Weighted clusters for the spin-1 XY model on the simple cubic lattice, Δ = 0

Spins 1 sit on the infinite simple cubic lattice. Its 3D cell has one site (A), and A(1,0,0) is A shifted by (1,0,0) cells. Each cell's three bonds are equivalent, with J = 1: A–A(1,0,0), A–A(0,1,0), A–A(0,0,1).
H = Σ J (SˣᵢSˣⱼ + SʸᵢSʸⱼ + Δ SᶻᵢSᶻⱼ) counts each bond once, with Δ = 0 and ħ = 1. Bound the ground-state energy per site, e.

Bounds are rounded outwards (lower ones down, upper ones up), and the levels in the term-by-term sum down. Unless stated otherwise, gaps and percentages come from the printed numbers.

Let t be the mean of ⟨SˣSˣ + SʸSʸ⟩ over the bonds and z that of ⟨SᶻSᶻ⟩ over the bonds. Then e = 3t. One bond splits by its total Sᶻ, with levels ±√2, 0, −1, 1, 0. Term by term, e ≥ −3 × 1.4143 = −4.2429.

Any state bounds e from above. These repeat a unit along the given cell vectors, perhaps with commuting or disjoint gates on top, so that interval arithmetic can evaluate them on the infinite lattice.
optimized unit | repeated by | e ≤
two unentangled spins | (1,1,0) (1,0,1) (0,1,1) | −3 + 10⁻⁶
two spins with 6 commuting gates exp(−iθSᶻSᶻ), one a bond, in local axes | (1,1,0) (1,0,1) (0,1,1) | −3.0673
one 8-site cluster | (2,0,0) (0,2,0) (0,0,2) | −3.0359
one 8-site cluster joined by two 3-site and one 2-site gate | (2,0,0) (0,2,0) (0,0,2) | −3.0508

For Anderson's cluster bound, spread one cell's total couplings, 3 for t and 0 for z, over the matching terms in a cluster, to make an operator W. Averaged over its symmetry copies, ⟨W⟩ = e in the ground state, so e ≥ λ for its lowest eigenvalue λ. The weights can be tuned, and other terms added with weights that cancel over equivalent places, since neither changes that average. These are five of 16 clusters tried with tuned weights, each the best trade-off of bound and simplicity in its size range, except III, picked as a weaker contrast:
I, a square: A, A(1,0,0), A(1,1,0), A(0,1,0)
II, A with four of its six neighbours: A, A(0,1,0), A(0,−1,0), A(0,0,1), A(0,0,−1)
III, a bond with two of its ten neighbours and two further sites: A, A(1,0,0), A(−1,0,0), A(2,0,0), A(−2,0,0), A(3,0,0)
IV, A with its six neighbours: A, A(1,0,0), A(−1,0,0), A(0,1,0), A(0,−1,0), A(0,0,1), A(0,0,−1)
V, A with its six neighbours and two further sites: A, A(−1,0,0), A(1,0,0), A(−2,0,0), A(2,0,0), A(0,1,0), A(0,−1,0), A(0,0,1), A(0,0,−1)

The table has certified lower bounds on e, with the number of free weights in brackets. The gap is from a row's best bound to the best trial state's energy, relative to that energy's magnitude, 3.0673.
cluster | sites | bonds | equal weights | tuned weights | added one- and two-site terms | added three-site terms | gap | seconds
I | 4 | 4 | −3.5179 | none free | none free | none free | 15% | 0.1
II | 5 | 4 | −3.3542 | none free | −3.3451 (1) | none free | 9.1% | 0.5
III | 6 | 5 | −3.4765 | −3.4233 (4) | −3.4215 (14) | −3.4215 (46) | 12% | 1
IV | 7 | 6 | −3.2404 | none free | −3.2360 (1) | none free | 5.5% | 1
V | 9 | 8 | −3.2841 | −3.2116 (4) | −3.1974 (18) | not run | 4.2% | 8
On V, tuned weights close 33% of the gap from −3.2841 and added one- and two-site terms 6.5%. The 5 sites of II beat the 6 of III by 0.0764.

Number the sites of V from 1 to 9. Each row's terms share its weight evenly.
for | terms | equal weight | mean in a ground state of that W | tuned weight
t | 1–2, 1–3 | 0.75 | −0.980 | 1.55
t | 1–6, 1–7, 1–8, 1–9 | 1.5 | −1.082 | 1.2
t | 2–4, 3–5 | 0.75 | −1.234 | 0.25
z | 1–2, 1–3 | 0 | −0.066 | −0.55
z | 1–6, 1–7, 1–8, 1–9 | 0 | −0.088 | 0.61
z | 2–4, 3–5 | 0 | −0.266 | −0.06
Equal weights let t be −1.234 on 2–4 but −0.980 on the equivalent 1–2. Tuning gives these two terms the weights 0.13 and 0.78, and both means become −1.071 in a mixture of the tuned W's lowest states. For total Sᶻ = 0, 1, 2, 3, 4, W's lowest levels are −3.2115, −3.1976, −3.1540, −3.0753, −2.9510, and no other sector goes below the least of them. With these rounded weights, interval Cholesky factorization proves W ≥ −3.2116, so e ≥ −3.2116.

That optimum still tells apart operators that the lattice makes equivalent. Added terms equalize the sets (a), (b) and (c) in turn, each the best of up to four tried, using seven of the 14 further free weights.
set | added terms | mean just before its turn | weight
(a) | SˣSˣ + SʸSʸ on 1–4, 1–5 | 0.984 | −0.65
(a) | SˣSˣ + SʸSʸ on 2–3 | 1.050 | 0.15
(a) | SˣSˣ + SʸSʸ on 6–7, 8–9 | 1.053 | 0.5
(b) | (Sᶻ₁)² | 0.498 | 0.18
(b) | (Sᶻ₂)², (Sᶻ₃)² | 0.467 | −0.06
(b) | (Sᶻ₄)², (Sᶻ₅)² | 0.469 | 0
(b) | (Sᶻ₆)², (Sᶻ₇)², (Sᶻ₈)², (Sᶻ₉)² | 0.467 | −0.12
(c) | Sᶻ₁Sᶻ₅, Sᶻ₁Sᶻ₄ | −0.021 | −0.45
(c) | Sᶻ₂Sᶻ₃ | −0.015 | 0.08
(c) | Sᶻ₆Sᶻ₇, Sᶻ₈Sᶻ₉ | −0.014 | 0.37
The six earlier weights are now 1.45, 1.91, −0.36, −0.44, 0.05, 0.39. With this rounding, W ≥ −3.1982, so e ≥ −3.1982, a gain of 0.0134. With unrounded weights, the three steps bring 62.2%, 22.4% and 15.4% of the gain. The table's −3.1974 comes from a separate certificate, with all 18 free weights tuned to seven decimals.

The best lower bound is the table's entry for V with added one- and two-site terms, whose certificate isn't printed. So −3.1974 ≤ e ≤ −3.0673, which is 0.0673 to 0.1974 below the unentangled state's −3. Quantum Monte Carlo on 1000 sites at temperature 1/20 gives an uncertified −3.0786 ± 0.0009, 91% of the way from the lower bound to the upper.
uncertified mean | optimum of cluster V | best trial state | difference × coefficient in e
t | −1.0658 | −1.0225 | 0.1299
z | −0.0736 | −0.0444 | 0.0000
The last column adds up to 0.1299, which differs from cluster V's gap of 0.1301 owing to rounding.

Reusing cluster IV, without added terms, at other values of Δ gives these bounds, beside its uncertified means:
Δ | e ≥ | t | z
−0.6 | −3.0939 | −1.08 | −0.08
−0.4 | −3.1420 | −1.08 | −0.08
−0.2 | −3.1908 | −1.08 | −0.08
0.2 | −3.2908 | −1.08 | −0.08
0.4 | −3.3420 | −1.08 | −0.09
0.8 | −3.4466 | −1.08 | −0.09
Used as a trial state at another Δ, the original ground state has energy e + (3z)(Δ), which can't be below that row's bound. Since e ≤ −3.0673, Δ = 0.8 gives z ≥ (−3.4466 + 3.0673)/2.4 ≥ −0.159 and Δ = −0.6 gives z ≤ (−3.0939 + 3.0673)/(−1.8) ≤ 0.015.